Weighted cluster bounds for the t–Jz model on the plaquette ladder at n = 3/4

Spin-½ electrons move on an infinite one-dimensional lattice with sites A, B, C and D in each cell, and the operators c are projected so that no site is doubly occupied. Each cell's bonds, with the far end's cell offset in brackets, are of three types:
  α (in plaquettes): A–B, C–D, with t = 1, Jz = 1
  β (in plaquettes): A–C, B–D, with t = 1, Jz = 1
  γ (between plaquettes): B–A(1), D–C(1), with t = 0.5, Jz = 0.25
Each site has three bonds.

  H = Σ_bonds [−t T_ij + Jz(Sᶻ_i Sᶻ_j − (1/4) n_i n_j)],

with T_ij = Σ_σ (c†_iσ c_jσ + h.c.), n_i = n_i↑ + n_i↓ and S_i the spin at i. There are n = 3/4 electrons per site, or 3 per cell, with any magnetization, and e is the ground-state energy per site. How well do clusters of 2 to 10 sites bound e from below?

Bounds are rounded outwards (lower ones down, upper ones up). Unless stated otherwise, gaps and percentages come from the printed numbers.

Single bonds. Sharing each site's terms equally among its bonds writes H − μ Σ n_i, with μ = 1.5, as a sum of two-site operators h.
  α, 2 per cell: h = −T_12 + Sᶻ_1 Sᶻ_2 − 0.25 n_1 n_2 − 0.5(n_1 + n_2). With N = 0 to 2 electrons the lowest levels are 0, −1.5 and −1.5.
  β, 2 per cell: the same h as α.
  γ, 2 per cell: h = −0.5 T_12 + 0.25 Sᶻ_1 Sᶻ_2 − 0.0625 n_1 n_2 − 0.5(n_1 + n_2). The levels are 0, −1 and −1.125.
A cell has ⟨Σ n_i⟩ = 3, so e ≥ [2 × (−1.5) + 2 × (−1.5) + 2 × (−1.125) + 1.5 × 3]/4 = −0.9375.

Upper bounds come from trial states. Uncorrelated sites, filled at random, have energy −81/512. A Fermi sea with one fixed spin direction on each site (a net spin of 0.38 per site) gives e ≤ −0.6593. Matrix-product states of bond dimension 16, 40 and 100 give e ≤ −0.7149, −0.7171 and −0.7173. A gap is the distance from a lower bound to −0.7173, relative to the energy −81/512 + 0.7173 ≈ 0.5591 gained over the uncorrelated sites.

Anderson's clusters. Averaging a ground state over the lattice's symmetries keeps its energy and gives equivalent terms equal means. All sites are equivalent. So if a cluster operator h has the same total coefficient, for each type of term, as one cell of H − μ Σ n_i, then 4e − 3μ = ⟨h⟩, which is at least the lowest level λ of h over all sectors of particle number and Sᶻ. Each bound has its own best μ, and a cluster's means refer to a mixture of the lowest states of h with the right density. Several clusters (I, II, …) may share h, and then their λ add. In equal sharing, each of them counts once for every symmetric copy that it has per cell. The table gives the lower bound on e when each total is shared equally, and when the shares are optimized. Sites are named by position, so B1 is site B of cell 1.
row | sites | shape | bonds | largest sector | equal weights | optimized | gap | seconds
(a) | A0 B0 C0; B0 D0 A1 | path; path | 1α 1β; 1β 1γ | 6 | −0.9389 | −0.9063 | 34% | <0.1
(b) | A0 B0 D0 A1 | star | 1α 1β 1γ | 12 | −0.9026 | −0.8402 | 22% | 0.1
(c) | A0 B0 C0 D0 A1 | 4-ring, one dangling site | 2α 2β 1γ | 30 | −0.8034 | −0.7791 | 11% | 0.2
(d) | A0 B0 C0 D0 A1 C1 | two 4-rings | 2α 3β 2γ | 90 | −0.7743 | −0.7519 | 6.2% | 0.3
(e) | A0 B0 C0 D0 A1 B1 C1 | two 4-rings, one dangling site | 3α 3β 2γ | 210 | −0.7717 | −0.7476 | 5.4% | 0.9
(f) | A0 B0 C0 D0 A1 B1 C1 D1 | three 4-rings | 4α 4β 2γ | 560 | −0.7634 | −0.7402 | 4.1% | 0.9
(g) | A0 B0 C0 D0 A1 B1 C1 D1 A2 | three 4-rings, one dangling site | 4α 4β 3γ | 1680 | −0.7500 | −0.7347 | 3.1% | 8
(h) | A0 B0 C0 D0 A1 B1 C1 D1 A2 C2 | four 4-rings | 4α 5β 4γ | 4200 | −0.7465 | −0.7304 | 2.3% | 14
Optimized, (f) with 8 sites beats every equal-weight row.

Number the sites as listed, from 1. Row (a) has bonds α 12, β 13 in I and β 12, γ 13 in II. Its optimized weights, at μ = 1.37, round to
  h on I = −2 T_12 − 1.04 T_13 + 2 Sᶻ_1 Sᶻ_2 + 0.99 Sᶻ_1 Sᶻ_3 − 0.5 n_1 n_2 − 0.2 n_1 n_3 − 1.59 n_1 − n_2 − 0.59 n_3.
  h on II = −0.96 T_12 − T_13 + 1.01 Sᶻ_1 Sᶻ_2 + 0.5 Sᶻ_1 Sᶻ_3 − 0.3 n_1 n_2 − 0.125 n_1 n_3 − 1.15 n_1 − 0.4 n_2 − 0.75 n_3.
With 0, 1, 2, … electrons the lowest levels are about 0.00, −3.54, −4.629, −4.628 on I; 0.00, −2.29, −3.108, −3.103 on II. The proved minima give e ≥ [−4.6292 − 3.1076 + 1.37 × 3]/4 = −0.9067. A separate certificate, not shown, has less rounded coefficients, and its own minima over all particle numbers give −0.9063.

Row (c) has bonds α 12 34, β 13 24, γ 25. Its optimized weights, at μ = 0.64, round to
  h = −1.33 T_12 − 0.67 T_34 − 0.67 T_13 − 1.33 T_24 − T_25 + 1.43 Sᶻ_1 Sᶻ_2 + 0.57 Sᶻ_3 Sᶻ_4 + 0.57 Sᶻ_1 Sᶻ_3 + 1.43 Sᶻ_2 Sᶻ_4 + 0.5 Sᶻ_2 Sᶻ_5 − 0.75 n_1 n_2 + 0.25 n_3 n_4 + 0.25 n_1 n_3 − 0.75 n_2 n_4 − 0.125 n_2 n_5 − 0.38 n_1 − 0.56 n_2 − 0.95 n_3 − 0.38 n_4 − 0.29 n_5.
The levels are about 0.00, −2.79, −4.57, −5.035, −5.037, −4.81. The proved minimum gives e ≥ [−5.0367 + 0.64 × 3]/4 ≥ −0.7792. A separate certificate with less rounded coefficients gives −0.7791.

Row (d) has bonds α 12 34, β 13 24 56, γ 25 46. Its optimized weights, at μ = 0.62, round to
  h = −2(T_12 + T_34)/2 − 0.58 T_13 − 1.14 T_24 − 0.28 T_56 − (T_25 + T_46)/2 + 2(Sᶻ_1 Sᶻ_2 + Sᶻ_3 Sᶻ_4)/2 + 0.47 Sᶻ_1 Sᶻ_3 + 1.36 Sᶻ_2 Sᶻ_4 + 0.17 Sᶻ_5 Sᶻ_6 + 0.5(Sᶻ_2 Sᶻ_5 + Sᶻ_4 Sᶻ_6)/2 − 0.5(n_1 n_2 + n_3 n_4)/2 + 0.08 n_1 n_3 − 0.61 n_2 n_4 + 0.03 n_5 n_6 − 0.125(n_2 n_5 + n_4 n_6)/2 − 1.05(n_1 + n_3)/2 − 0.85(n_2 + n_4)/2 − 0.58(n_5 + n_6)/2.
The levels are about 0.00, −2.44, −4.07, −4.63, −4.868, −4.866, −4.73. The proved minimum gives e ≥ [−4.8683 + 0.62 × 3]/4 ≥ −0.7521. A separate certificate with less rounded coefficients gives −0.7519.

Row (f) has bonds α 12 34 56 78, β 13 24 57 68, γ 25 47. In its certificate, at μ = 0.55, h is the sum over rows of the coefficient times the average of the operators.
operators | equal share | mean at equal shares (uncertified) | optimized coefficient, rounded
T_ij on β bonds, total −2:
  T_13, T_68 | 1/2 | 0.31 | −0.64
  T_24, T_57 | 1/2 | 0.36 | −1.36
Sᶻ_i Sᶻ_j on β bonds, total 2:
  Sᶻ_1 Sᶻ_3, Sᶻ_6 Sᶻ_8 | 1/2 | −0.16 | 0.58
  Sᶻ_2 Sᶻ_4, Sᶻ_5 Sᶻ_7 | 1/2 | −0.01 | 1.42
n_i n_j on β bonds, total −0.5:
  n_1 n_3, n_6 n_8 | 1/2 | 0.65 | −0.02
  n_2 n_4, n_5 n_7 | 1/2 | 0.44 | −0.48
n_i, total −2.2:
  n_1, n_3, n_6, n_8 | 1/2 | 0.82 | −0.76
  n_2, n_4, n_5, n_7 | 1/2 | 0.68 | −1.44
The terms that leave no choice add −2(T_12 + T_34 + T_56 + T_78)/4 − (T_25 + T_47)/2 + 2(Sᶻ_1 Sᶻ_2 + Sᶻ_3 Sᶻ_4 + Sᶻ_5 Sᶻ_6 + Sᶻ_7 Sᶻ_8)/4 − 0.5(n_1 n_2 + n_3 n_4 + n_5 n_6 + n_7 n_8)/4 + 0.5(Sᶻ_2 Sᶻ_5 + Sᶻ_4 Sᶻ_7)/2 − 0.125(n_2 n_5 + n_4 n_7)/2.
The levels are about 0.00, −1.74, −3.06, −3.81, −4.43, −4.56, −4.611, −4.54, −4.45. The proved minimum gives e ≥ [−4.6107 + 0.55 × 3]/4 ≥ −0.7402. Equal weights let ⟨n_1 n_3⟩ exceed ⟨n_2 n_4⟩ by 0.21, and the optimum brings both to about 0.54.

Reweighting (f) gains 0.0232, or 50% of its gap at equal weights. By the unrounded bounds of separate runs, reweighting only Sᶻ_i Sᶻ_j gives 81% of that gain, only n_i gives 42%, only n_i n_j gives 37% and only T_ij gives 2%. Reweighting all but Sᶻ_i Sᶻ_j gives 74%, all but n_i gives 99%, all but n_i n_j gives 99% and all but T_ij gives 90%.

The gap 0.0229 of (f) splits among the terms of H by the difference of their uncertified means:
term | coefficient per site | mean in the bound | in the best trial state | part of the gap
T_ij on α bonds | −0.5 | 0.4050 | 0.4079 | −0.001
T_ij on γ bonds | −0.25 | 0.3883 | 0.2875 | 0.025
Sᶻ_i Sᶻ_j on α bonds | 0.5 | −0.1058 | −0.1021 | 0.002
Sᶻ_i Sᶻ_j on γ bonds | 0.125 | −0.0645 | −0.0823 | −0.002
n_i n_j on γ bonds | −1/32 | 0.5209 | 0.5387 | −0.001
Four smaller terms, not listed, make up −0.00005.

Result: −0.7304 ≤ e ≤ −0.7173, a gap of 2.3%. The lower bound comes from row (h), by a separate certificate that is not shown. The best mean-field energy found, −0.6593, is too high by 0.0580 to 0.0711.